Building Bazley's bound for ¹Σ⁺ and ³Σ⁺ in two electrons on charges 1 and 1/2 at R = 5 bohr

Two electrons move in the continuum around fixed point charges: X(1) and X(2) are a distance R apart, where R = 5. In atomic units Ĥ = h₁ + h₂ + 1/r₁₂, with h = −∇²/2 − 1/r_X(1) − (1/2)/r_X(2). Energies omit the Coulomb energy among the centres, (1/2)/5 = 0.1. The point group is C∞v, of whose rotations about the z axis only multiples of 45° are used to sort the states. In each of the sectors ¹Σ⁺ (totally symmetric) and ³Σ⁺, the levels are E₀ ≤ E₁ ≤ …, with each multiplet counted once. Which configurations carry the lower bound on E₀?

Bounds are rounded outwards (lower ones down, upper ones up), and M's diagonal is rounded up with a margin. Gaps and percentages come from the printed numbers.

The states of h below −0.054 are counted by the eigenvalues above 1 of its Birman–Schwinger kernel. Expanding that in 1300 Sturmians, with a bound on the rest, shows that eigenvalue number 31 is at most 0.973, so there are only 30: 10×σ + 6×π + 3×δ + φ. Gaussian orbitals |i⟩ approximate those, and 3×σ + 2×π more, marked °, allow for correlation. Bounds on their residuals prove h ≥ Σ eᵢ|i⟩⟨i| − 0.054(1 − P), where P projects on all 37. These are the main ones used below, with their radius about the centre of charge, their mean inverse distance from each kind of centre (which shows where they sit) and their e:

orbital | √⟨r²⟩ | ⟨1/r_X(1)⟩ | ⟨1/r_X(2)⟩ | e
1σ | 2.35 | 0.99 | 0.21 | −0.6015
2σ | 3.96 | 0.26 | 0.54 | −0.3164
1π | 4.87 | 0.27 | 0.19 | −0.2120
3σ | 6.42 | 0.27 | 0.13 | −0.1876
4σ | 5.9 | 0.23 | 0.26 | −0.1541
5σ | 9.0 | 0.14 | 0.18 | −0.1288
6σ | 13 | 0.13 | 0.08 | −0.0936
11σ° | 7.0 | 0.46 | 0.41 | −0.0339
8π° | 7.9 | 0.43 | 0.17 | 0.0014
13σ° | 7.4 | 0.78 | 0.20 | 0.0281

Without repulsion a configuration has its bare energy, the sum of its e. A state with an electron outside P is only known to lie above −0.6015 − 0.054 = −0.6555, a ceiling on every bound from these orbitals. Bazley's projection restores part of the repulsion: by Cauchy–Schwarz, 1/r₁₂ is at least the operator that is (Q r₁₂ Q)⁻¹ on a set Q of configurations and 0 elsewhere, so that replacement lowers every level. A bound is set either by an eigenvalue of the matrix inside Q or by something left outside. Q starts from the lowest configuration. Each later step adds the lowest one outside if that holds the bound down, and otherwise the one that gains most at that step. The first few give a certificate: with their bare energies D on a diagonal and a rounded matrix M ≥ Q r₁₂ Q, completing squares in D + M⁻¹ − x leaves as many negative ones as there are eigenvalues below x. That is done with the exact M⁻¹ and shown rounded, without terms under 0.0005, and rounding M and x can leave it a little below the table's row for the same configurations. The conclusions use each table's last row, and not these short certificates.

¹Σ⁺ has 13·14/2 (σ⊗σ) + 8·9/2 (π⊗π) + 3·4/2 (δ⊗δ) + 1·2/2 (φ⊗φ) = 134 configurations. From above, 256 correlated Gaussians give −0.7532, which leaves 0.4498 to recover from bare (1σ)².

added to Q | its bare energy | bound set by | E₀ ≥ | recovered
(1σ)² | −0.6015 − 0.6015 = −1.2030 | 1σ 2σ | −0.9179 | 63.4%
1σ 2σ | −0.6015 − 0.3164 = −0.9179 | 1σ 3σ | −0.7891 | 92.0%
1σ 3σ | −0.6015 − 0.1876 = −0.7891 | Q's matrix | −0.7726 | 95.7%
1σ 13σ° | −0.6015 + 0.0281 = −0.5734 | Q's matrix | −0.7709 | 96.1%
(1π)² | −0.2120 − 0.2120 = −0.4240 | Q's matrix | −0.7699 | 96.3%
1π 8π° | −0.2120 + 0.0014 = −0.2106 | Q's matrix | −0.7689 | 96.5%
(2σ)² | −0.3164 − 0.3164 = −0.6328 | Q's matrix | −0.7683 | 96.6%
all 134 |  | Q's matrix | −0.7612 | 98.2%

For the first four, with x = −0.774:

rows of M | rows of M⁻¹, to four decimals | diagonal of D + M⁻¹ − x
2.22  −0.46  −0.53  −0.39 | 0.4798  0.0411  0.0517  0.0482 | 0.0508
−0.46  4.96  0.34  −0.02 | 0.0411  0.2060  −0.0084  0.0027 | 0.0621
−0.53  0.34  5.46  −0.87 | 0.0517  −0.0084  0.1949  0.0393 | 0.1798
−0.39  −0.02  −0.87  4.83 | 0.0482  0.0027  0.0393  0.2180 | 0.4186

The quadratic form is about 0.419(v₄ + 0.115v₁ + 0.006v₂ + 0.094v₃)² + 0.176(v₃ + 0.268v₁ − 0.049v₂)² + 0.0617(v₂ + 0.700v₁)² + 0.0024v₁². Outside Q nothing is below 1σ 4σ at −0.7556, so E₀ ≥ −0.774, against the table's −0.7709. Ignoring everything outside Q, (1σ)² alone, with its own ⟨r₁₂⟩, would give the false −1.2030 + 1/2.208 ≈ −0.750.

³Σ⁺ has 13·12/2 (σ⊗σ) + 8·7/2 (π⊗π) + 3·2/2 (δ⊗δ) = 109 configurations. From above, 256 correlated Gaussians give −0.7204, which leaves 0.1975 to recover from bare 1σ 2σ.

added to Q | its bare energy | bound set by | E₀ ≥ | recovered
1σ 2σ | −0.6015 − 0.3164 = −0.9179 | 1σ 3σ | −0.7891 | 65.2%
1σ 3σ | −0.6015 − 0.1876 = −0.7891 | 1σ 4σ | −0.7556 | 82.2%
1σ 4σ | −0.6015 − 0.1541 = −0.7556 | 1σ 5σ | −0.7303 | 95.0%
1σ 5σ | −0.6015 − 0.1288 = −0.7303 | Q's matrix | −0.7267 | 96.8%
2σ 3σ | −0.3164 − 0.1876 = −0.5040 | Q's matrix | −0.7259 | 97.2%
2σ 4σ | −0.3164 − 0.1541 = −0.4705 | Q's matrix | −0.7253 | 97.5%
2σ 11σ° | −0.3164 − 0.0339 = −0.3503 | Q's matrix | −0.7248 | 97.8%
all 109 |  | Q's matrix | −0.7222 | 99.1%

For the first five, with x = −0.727:

rows of M | rows of M⁻¹, to four decimals | diagonal of D + M⁻¹ − x
5.21  −0.26  −0.81  −0.82  −0.53 | 0.2001  0.0097  0.0254  0.0152  0.0131 | 0.0092
−0.26  5.61  −0.25  0.57  −0.34 | 0.0097  0.1807  0.0096  −0.0109  0.0083 | 0.1186
−0.81  −0.25  6.16  0.56  −0.03 | 0.0254  0.0096  0.1668  −0.0084  0.0028 | 0.1382
−0.82  0.57  0.56  9.34  0.16 | 0.0152  −0.0109  −0.0084  0.1096  −0.0016 | 0.1063
−0.53  −0.34  −0.03  0.16  8.22 | 0.0131  0.0083  0.0028  −0.0016  0.1229 | 0.3459

The quadratic form is about 0.346(v₅ + 0.038v₁ + 0.024v₂ + 0.008v₃ − 0.005v₄)² + 0.138(v₃ + 0.183v₁ + 0.069v₂ − 0.061v₄)² + 0.118(v₂ + 0.064v₁ − 0.087v₄)² + 0.105(v₄ + 0.167v₁)² + 0.0007v₁². Outside Q nothing is below 1σ 6σ at −0.6951, so E₀ ≥ −0.727, against the table's −0.7259.

Taking out of the full Q every configuration with an orbital of one symmetry lowers the bounds by:

orbitals | ¹Σ⁺ | ³Σ⁺
σ | 0.4418 (to bare (1σ)²) | 0.1957 (to bare 1σ 2σ)
π | 0.0051 | 0.0008
δ | under 0.0001 | under 0.0001
φ | under 0.0001 | unused

The full bounds took 24 s. In the vector that attains each (uncertified), the slack comes from the projected repulsion and from replacing h by e. Those two parts reach from the unrounded bound up to that vector's own true energy, and so need not add up to the gap to the Gaussians' upper bound. That gap is also given relative to the ionization energy (the ion's ground energy, from a separate trial function, less this level's upper bound: −0.601 + 0.753 = 0.152 for ¹Σ⁺, −0.601 + 0.720 = 0.119 for ³Σ⁺).

sector | leading weights | true − projected repulsion | ⟨h₁ + h₂⟩ − bare | gap
¹Σ⁺ | (1σ)² 0.533, 1σ 2σ 0.379, 1σ 3σ 0.065 | 0.3021 − 0.2922 = 0.0099 | 0.0023 | 0.0080 (5.3%)
³Σ⁺ | 1σ 2σ 0.911, 1σ 4σ 0.038, 1σ 5σ 0.034 | 0.1804 − 0.1785 = 0.0019 | 0.0014 | 0.0018 (1.5%)